Onsager's lower bound for Kr¹¹⁺

Kr¹¹⁺ (manganese-like krypton) has 25 electrons and a fixed nucleus, with H = Σᵢ(−½∇ᵢ² − 36/rᵢ) + W (continuum, nonrelativistic, atomic units), where W sums 1/rᵢⱼ over 300 pairs. Bound its lowest energy E by replacing W with a one-electron potential.

Bounds are rounded outwards (lower ones down, upper ones up). Gaps and percentages come from the printed numbers.

The Hartree–Fock determinant [Ar] 3d⁷ ⁴F gives E ≤ −2704.3. Its repulsion, 809.0, is a spherical Hartree energy of 894.9 less X = 85.9 for exchange and self-interaction. Dropping W leaves hydrogenic shells with 2, 8 and 15 electrons, so E ≥ −36²(2/2 + 8/8 + 15/18) = −3672.0.

Smear each electron into a unit cloud ∝ exp(−|x − xᵢ|²/s²). By Newton's theorem two clouds repel by at most 1/rᵢⱼ, and the 25 clouds minus any screening charge σ have positive Coulomb energy, a square that we drop. If σ is a sum of Gaussians with charges q and radii a,

W ≥ Σᵢu(rᵢ) − D,  u(r) = Σq erf(r/√(a² + s²))/r − 1/(√(2π)s),  D = ΣΣqq′/√(π(a² + a′²)).

The electrons are now independent, so E is at least the sum of the 25 lowest levels of −½∇² − 36/r + u, less D. One Gaussian, with q = 22.1, a = 0.26 and s = 0.096, makes u = 22.1 erf(r/√0.076816)/r − 1/(0.096√(2π)) and D = 22.1²/(0.26√(2π)) ≤ 749.42. Sturm counts bound the levels from below, per electron: 1s² −563.07, 2s² −87.24, 2p⁶ −84.39, 3s² −24.28, 3p⁶ −22.12, 3d⁷ −17.17, so E ≥ −2108.43 − 749.42 ≥ −2857.9.

Mean radii run from 0.042 to 0.52, so let each electron take, at each r, the allowed s that makes u largest. Each row refits the parameters (the first four rows start from the later ones), and its gap is measured from −2704.3.

Gaussians in σ | total charge | allowed widths | E ≥ | gap | gap/X | seconds
1 | 22.1 | 0.096 | −2857.9 | 153.6 | 1.79 | 0.6
4 | 25 | 0.083 | −2832.5 | 128.2 | 1.49 | 0.6
3 | 25.06 | 0.053, 0.15 | −2797.8 | 93.5 | 1.09 | 0.5
3 | 24.9 | 0.041, 0.078, 0.17 | −2790.3 | 86.0 | 1.00 | 0.6
1 | 20.8 | all | −2827.0 | 122.7 | 1.43 | 0.3
2 | 24.5 | all | −2784.7 | 80.4 | 0.936 | 0.4
3 | 24.8 | all | −2782.2 | 77.9 | 0.907 | 0.9
4 | 24.9 | all | −2782.1 | 77.8 | 0.906 | 1

Of the first row's gap, more Gaussians alone remove 17%, free widths alone 20%, and both 49%.

With the single width 0.083, (q, a) = (1.3, 0.084), (6.9, 0.14), (7.9, 0.37), (8.9, 0.49) gives D ≤ 814.95 and, per electron, the lower bounds 1s² −550.96, 2s² −83.48, 2p⁶ −79.00, 3s² −22.26, 3p⁶ −20.14, 3d⁷ −15.61, so E ≥ −2017.51 − 814.95 ≥ −2832.5.

The last row's (q, a) = (1.7, 0.042), (5.7, 0.12), (8.5, 0.32), (9, 0.53) gives D ≤ 861.42 (the unrounded sum of self-energies near 27.5, 108, 90.1, 61.0 and cross terms near 86.0, 50.5, 32.5, 160, 107, 139). At a few radii, with one term for each Gaussian and the smeared electron's self-energy last, adding the terms as rounded:

r | best s | u(r) | screened charge 36 − ru
0.02 | 0.029 | 36 + 52 + 30 + 19 − 14 = 123 | 33.5
0.05 | 0.037 | 27.0 + 48.6 + 29.5 + 19.1 − 10.8 = 113.4 | 30.3
0.1 | 0.053 | 16.4 + 41.0 + 28.7 + 18.8 − 7.5 = 97.4 | 26.3
0.2 | 0.088 | 8.5 + 26.9 + 25.8 + 18.1 − 4.5 = 74.8 | 21.0
0.5 | 0.19 | 3.40 + 11.38 + 16.02 + 14.24 − 2.10 = 42.94 | 14.5
1 | 0.41 | 1.70 + 5.69 + 8.44 + 8.69 − 0.97 = 23.55 | 12.5

Its lowest levels, beside those of the bare nucleus:

subshell | electrons | −36²/2n² | level ≥ | running sum
1s | 2 | −648 | −532.25 | −1064.50
2s | 2 | −162 | −80.44 | −1225.38
2p | 6 | −162 | −74.61 | −1673.04
3s | 2 | −72.0 | −20.28 | −1713.60
3p | 6 | −72.0 | −18.09 | −1822.14
3d | 7 | −72.0 | −14.07 | −1920.63

So E ≥ −1920.63 − 861.42 ≥ −2782.1, and the gap of 77.8 is 2.9% of the upper bound's size and 9.6% of the repulsion. Deleting each Gaussian in turn, without refitting, costs 28, 136, 107 and 67.

Evaluating each step in the determinant splits the gap (uncertified):

source | first row | last row
smearing | 76.9 | 34.5
square: clouds about their spherical mean | 50.1 | 42.1
square: that mean minus σ | 20.2 | 0.3
the rest: orbital relaxation, mesh and rounding | 6.4 | 0.9

The hole energy, u minus the potential of σ, stands in for exchange. Per electron:

orbital | ⟨r⟩ | s there | exchange | hole energy | ratio
1s | 0.042 | 0.034 | −12.2 | −18.5 | 1.5
2s | 0.19 | 0.084 | −4.53 | −7.97 | 1.8
2p | 0.16 | 0.074 | −4.41 | −8.90 | 2.0
3s | 0.52 | 0.19 | −1.94 | −3.53 | 1.8
3p | 0.52 | 0.19 | −1.77 | −3.59 | 2.0
3d | 0.50 | 0.19 | −1.64 | −3.57 | 2.2

Summed over the determinant's electrons, hole energies overshoot exchange by 13, 34 and 28 in shells n = 1, 2 and 3. The gap is 5.9 times the 3d orbital's binding energy, 13.2, far too coarse for ionization energies.